Saturation field of competing exchange on the triangular kagome lattice with the short diagonals of its dodecagons, J = (0.8, 1, −1, 1)

Spins 1/2 sit on the infinite triangular kagome lattice with the short diagonals of its dodecagons. Its 2D cell has nine sites (A1 to A3, B1 to B6), and B1(0,−1) is B1 shifted by (0,−1) cells. Each cell's 30 bonds form four symmetry classes:
class 1, J₁ = 0.8: A1–B1(0,−1), A1–B3(1,−1), A1–B4, A1–B6, A2–B1, A2–B2, A2–B4, A2–B5, A3–B2, A3–B3, A3–B5(−1,0), A3–B6 (making a connected net)
class 2, J₂ = 1: B1–B3(1,0), B1–B5, B2–B4, B2–B6, B3–B5(−1,0), B4–B6 (making triangles)
class 3, J₃ = −1: A1–A2, A1–A2(0,−1), A1–A3, A1–A3(1,−1), A2–A3, A2–A3(1,0) (short diagonals, making a connected net)
class 4, J₄ = 1: B1–B2, B1–B6(0,1), B2–B3, B3–B4(−1,1), B4–B5, B5–B6(1,0) (short diagonals, making hexagons)
H = Σ J Sᵢ·Sⱼ − h Σ Sᶻᵢ counts each bond once, with ħ = 1. Bound h*, the least h at which the fully polarized state is a ground state.

Bounds are rounded outwards (lower ones down, upper ones up), and a tiny safety margin can shift even round values. Gaps come from the printed bounds.

Let p₁, p₂, p₃, p₄ average the singlet projector Π = 1/4 − S·S by class, and n average ν = 1/2 − Sᶻ. A cell's energy exceeds the polarized state's by −9.6 p₁ − 6p₂ + 6p₃ − 6p₄ + 9hn. Since 0 ≤ Πᵢⱼ ≤ νᵢ + νⱼ, and the antiferromagnetic couplings sum to 3.2 at A1 and 5.6 at B1, h* ≤ 5.6.

Give a magnon, or one flipped spin, the amplitudes u = 0, 0, 0, −2, 3, −2, −2, 3, −2 on A1, A2, A3, B1, B2, B3, B4, B5, B6, changing sign with each step along the second axis. A bond's Π is then (Δu)²/2, and by class Σ(Δu)² is 8 × 2² + 4 × 3² = 68, 4 × 5² = 100, 0 and 2 × 4² + 4 × 5² = 132. So h* ≥ (0.8 × 68 + 100 + 132)/(2 × 34) = 358/85 > 4.211.

This optimized state lies below the polarized one for h under its entry, by interval arithmetic.
state | h* ≥
one magnon, with Bloch phases (120°, −120°) per cell | 4.299
A search for compact bound states of two, three or four magnons found none that beats one magnon.

Spread the coefficients of −9.6 p₁ − 6p₂ + 6p₃ − 6p₄ + 9hn over a cluster to make an operator W, perhaps with added terms whose weights cancel over equivalent places. If W ≥ 0, then summing its symmetry copies shows that no state lies below the polarized one, so h* ≤ h. Here is one of 12 clusters tried with tuned weights, the best trade-off of bound and simplicity in its size range:
I, B1 with four of its six neighbours and two further sites: B1, B5, B3(1,0), A2, A1(0,1), B4, B4(0,1)
The table has the best h at which a search by Newton's method certified each, to 0.001, with the number of free weights in brackets.
cluster | sites | equal weights | tuned weights | added pair terms | added three-site terms | gap relative to 4.299 | seconds
I | 7 | 4.949 | 4.301 (5) | 4.301 (11) | 4.301 (19) | 0.047% | 0.6

At h = 4.31, number the sites of I from 1 to 7 and share out these weights evenly:
Π, class 1, total −9.6: 0 over 1–4, 1–5; −4.8 over 2–4, 3–5; −4.8 over 4–6, 5–7
Π, class 2, total −6: −4 over 1–2, 1–3; −2 over 2–3
Π, class 3, total 6: 6 over 4–5
Π, class 4, total −6: −6 over 2–6, 3–7
ν, A sites, total 12.93: 12.93 over 4, 5
ν, B sites, total 25.86: 3 over 1; 14.46 over 2, 3; 8.4 over 6, 7
With 1 to 6 flipped spins, W's lowest levels are 0.0075, 0.52, 2.3, 8.6, 15, 25, and no other sector of flipped spins goes below the least of them. Interval Cholesky factorization proves W ≥ 0.0074 outside the polarized state, where it vanishes, so h* ≤ 4.31. The table's 4.301 comes from a separate certificate at that h, with the weights tuned to seven decimals.

The best upper bound is the table's entry for I with tuned weights, whose certificate isn't printed. So 4.299 ≤ h* ≤ 4.301. The two sides are only 0.002 apart.